Ground state of 4 logarithmic charges on the half-line x > −3 beside 2 fixed charges

4 classical unit charges move on the half-line x > −3, with the pair energy −ln|x − x′|. Each also has the energy U(x) = x − (1/2) ln|x + 3| − (3/2) ln|x|, from a uniform field, a charge 1/2 fixed at −3 and a charge 3/2 fixed at 0. Find the lowest energy E₀, and how many charges lie on each side of 0.

Bounds, including the cost of any other n, are rounded outwards (lower ones down, upper ones up). Gaps come from the printed bounds.

With the order fixed, and the number n of charges left of 0, every term is convex, so the energy lies above its tangent plane and a stationary point is that sector's minimum. Following Stieltjes, let y = Π(x − x_i). The force on x_i from the other mobile charges is y″/(2y′), and must equal U′ = 1 − (1/2)/(x + 3) − (3/2)/x. So (x² + 3x)y″ + (−2x² − 2x + 9)y′ vanishes at all 4 zeros of y, and is a multiple of y. The leading power fixes the factor as −8x + λ, with λ still free.

Moving −8xy to the left leaves a tridiagonal eigenvalue problem for λ:
1 ↦ 8x
x ↦ 6x² − 2x + 9
x² ↦ 4x³ − 2x² + 24x
x³ ↦ 2x⁴ + 45x²
x⁴ ↦ 4x⁴ + 72x³
The leading minors of λ minus this matrix, by the three-term recursion, are
λ
λ² + 2λ − 72
λ³ + 4λ² − 212λ − 144
λ⁴ + 4λ³ − 392λ² − 504λ + 12960
λ⁵ − 552λ³ + 488λ² + 45504λ − 31104

The last has 5 real roots. Each gives a y with a different n, as isolating its zeros in interval arithmetic shows, so every sector is covered. Σx and E use the unrounded zeros.
λ | Σx | zeros | n | E, at least
−21.811 | 12.906 | 0.681, 1.868, 3.725, 6.632 | 0 | −2.1093
−9.813 | 6.907 | −2.762, 1.077, 2.86, 5.731 | 1 | −9.2586
0.682 | 1.659 | −2.85, −2.173, 1.901, 4.781 | 2 | −12.7660
10.333 | −3.166 | −2.888, −2.405, −1.513, 3.64 | 3 | −13.214338
20.609 | −8.305 | −2.912, −2.537, −1.875, −0.981 | 4 | −10.6600
Each sector attains its E, so −13.214338 ≤ E₀ ≤ −13.214337, with n = 3. Any other n costs at least 0.44 more. For n = 3, y ≈ x⁴ + 3.166x³ − 9.821x² − 43.93x − 38.27.

Cluster bounds, for comparison. Averaging over all subsets of m charges, E is 12/(m(m − 1)) times the mean energy of a subset in the weaker field tU, with t = (m − 1)/3. The same equation gives a subset's minimum. The last column is the gap per pair, relative to the unit coupling.
m | t | best positions | minimum | factor | lower bound | gap
2 | 1/3 | −2.754, 3.431 | −2.79586 | 6 | −16.776 | 59%
3 | 2/3 | −2.851, −1.912, 3.586 | −7.28286 | 2 | −14.566 | 23%